Moment hierarchy for the transverse-field Ising ferromagnet on the diamond lattice, h = 2.5

Spins 1/2 with Pauli matrices X, Y, Z sit on the infinite diamond lattice. Its 3D cell has two sites (A1, A2), and A2(1,0,0) is A2 shifted by (1,0,0) cells. Each cell's four bonds are equivalent, with J = −1: A1–A2, A1–A2(1,0,0), A1–A2(0,1,0), A1–A2(0,0,−1).
H = Σ J ZᵢZⱼ − h Σ Xᵢ counts each bond once, with h = 2.5. Bound the ground-state energy per site, e.

Bounds and proved ranges are rounded outwards (lower ends down, upper ends up). Gaps and percentages come from the printed numbers.

Let z be the mean of ⟨ZZ⟩ over the bonds and x that of ⟨X⟩ over the sites. Then e = −2z − 2.5 x. Squares give a first bound. Products are symmetrized, so that anticommuting strings cancel, and a string outside H is bounded by ±1.
Call A1 site 0 and A2, A2(1,0,0), A2(0,1,0), A2(0,0,−1) sites 1 to 4, with T₁ = Z₀Z₁+Z₀Z₂+Z₀Z₃+Z₀Z₄ and T₂ = X₀. For V = −1.3 + 0.2 T₁ + T₂,
  0 ≤ V² = 1.69 − 0.52 T₁ − 2.6 T₂ + 0.04 T₁² + 0.4 T₁T₂ + T₂².
On average T₁ = 4z, T₂ = x, T₁² ≤ 16, T₁T₂ = 0 and T₂² = 1, so −2.08 z − 2.6 x ≥ −3.33.
Multiplying by 25/26 gives e ≥ −3.2020.

Any state bounds e from above. These repeat a unit along the given cell vectors, perhaps with commuting or disjoint gates on top, so that interval arithmetic can evaluate them on the infinite lattice.
optimized unit | repeated by | e ≤
two unentangled spins | (1,0,0) (0,1,0) (0,0,1) | −2.7812
two spins with 4 commuting gates exp(−iθSᶻSᶻ), one a bond, in local axes | (1,0,0) (0,1,0) (0,0,1) | −2.8071
one 16-site cluster | (2,−1,0) (1,0,2) (0,2,0) | −2.7972
one 14-site cluster joined by three 4-site and one 2-site gate | (2,−1,0) (1,0,2) (0,2,1) | −2.8078

The matrix ⟨P†Q⟩ over any list of operators is positive semidefinite in every state. A ground state averaged over symmetries keeps its energy, so entries can be equated under translations and 48 point operations, and many vanish or coincide by spin symmetries and time reversal. Optimizing over the remaining entries, or moments, is a semidefinite program, whose dual certificate is verified in interval arithmetic. The list is centred on A1, with 1 included, and reach is the sum of an operator's sites' distances from the centre, in bonds. For example, with A1, A2, A2(1,0,0), A2(0,1,0) as sites 0 to 3, the matrix's real part includes
P \ Q | Z₀ | Z₁ | Z₂ | Z₃ | iY₀
Z₀ | 1 | z | z | z | x
Z₁ | z | 1 | ⟨Z₁Z₂⟩ | ⟨Z₁Z₂⟩ | 0
Z₂ | z | ⟨Z₁Z₂⟩ | 1 | ⟨Z₁Z₂⟩ | 0
Z₃ | z | ⟨Z₁Z₂⟩ | ⟨Z₁Z₂⟩ | 1 | 0
iY₀ | x | 0 | 0 | 0 | 1

rung | operators added (how many) | moments | e ≥ | relative gap to −2.8078 | uncertified z, x | seconds
1 | X, Y, Z to reach 1 (15); H's own bond strings to reach 1 (4) | 8 | −2.9436 | 4.8% | 0.57, 0.72 | <0.1
2 | X, Y, Z to reach 3 (123); H's own bond strings to reach 5 (52) | 93 | −2.8513 | 1.5% | 0.58, 0.68 | 0.1
3 | other Pauli strings on bonds to reach 1 (32) | 147 | −2.8272 | 0.69% | 0.56, 0.69 | 0.2
4 | products of spins two steps apart to reach 2 (162) | 404 | −2.8211 | 0.47% | 0.55, 0.69 | 1
5 | three-spin products to reach 2 (162) | 636 | −2.8190 | 0.40% | 0.55, 0.69 | 3
6 | X, Y, Z to reach 5 (441); H's own bond strings to reach 7 (112); other Pauli strings on bonds to reach 3 (128) | 2358 | −2.8134 | 0.20% | 0.56, 0.68 | 24
Three-spin products live on connected triples.

Starting from rung 5's −2.8190, each group of operators is either dropped or extended by one shell, and the extensions' gains were used to choose rung 6:
operators | e ≥ if dropped | next reach (how many) | moments | e ≥ if extended
X, Y, Z | −2.8263 | 4 (249) | 1151 | −2.8157
H's own bond strings | −2.8193 | 7 (112) | 894 | −2.8190
other Pauli strings on bonds | −2.8199 | 3 (128) | 865 | −2.8173
products of spins two steps apart | −2.8214 | not run | – | –
three-spin products | −2.8211 | 3 (486) | 1187 | −2.8160
Dropping X, Y, Z costs most, 0.0073 or 65% of that rung's gap. Of the extensions that were run, that of X, Y, Z gains most, 0.0033 or 29% of that rung's gap. Adding other Pauli strings on bonds gained 0.0241 at first, but only 0.0009 of that is lost by dropping them now.

Rung 6 raises the −3.2020 worked out above to −2.8134, with a separate certificate that isn't printed. So −2.8134 ≤ e ≤ −2.8078, which is 0.0266 to 0.0322 below the unentangled state's −2.7812. Quantum Monte Carlo on 1024 sites at temperature 1/10 gives an uncertified −2.8092 ± 0.0005. Minimizing and maximizing a mean under rung 5 and e ≤ −2.8078 bounds it too.
symmetry-averaged mean | rung 6, uncertified | best trial state | proved range
z | 0.559 | 0.568 | 0.441 to 0.652
x | 0.678 | 0.669 | 0.601 to 0.770
ZZ on A1–A1(1,0,0) (2 steps) | 0.522 | not run | 0.381 to 0.632
ZZ on A1–A2(1,1,0) (3 steps) | 0.517 | not run | 0.372 to 0.631
ZZ on A1–A2(−1,0,0) (3 steps) | 0.514 | not run | 0.366 to 0.631
ZZ on A1–A1(1,1,1) (4 steps) | 0.515 | not run | 0.350 to 0.641
ZZ on A1–A1(1,1,0) (4 steps) | 0.513 | not run | not run

At other values of h, rung 5 and a state with commuting gates, its repeating unit and angles chosen afresh for each row, give these bounds, beside the rung's uncertified means:
h | e ≥ | e ≤ | relative gap | z | x | ZZ on A1–A1(1,0,0)
1 | −2.1258 | −2.1256 | 0.0094% | 0.94 | 0.25 | 0.94
1.5 | −2.2858 | −2.2845 | 0.057% | 0.85 | 0.39 | 0.85
2 | −2.5152 | −2.5104 | 0.19% | 0.73 | 0.53 | 0.71
3 | −3.2017 | −3.1802 | 0.68% | 0.34 | 0.84 | 0.26
3.5 | −3.6528 | −3.6362 | 0.46% | 0.18 | 0.94 | 0.08
4.5 | −4.6139 | −4.6078 | 0.13% | 0.12 | 0.97 | 0.03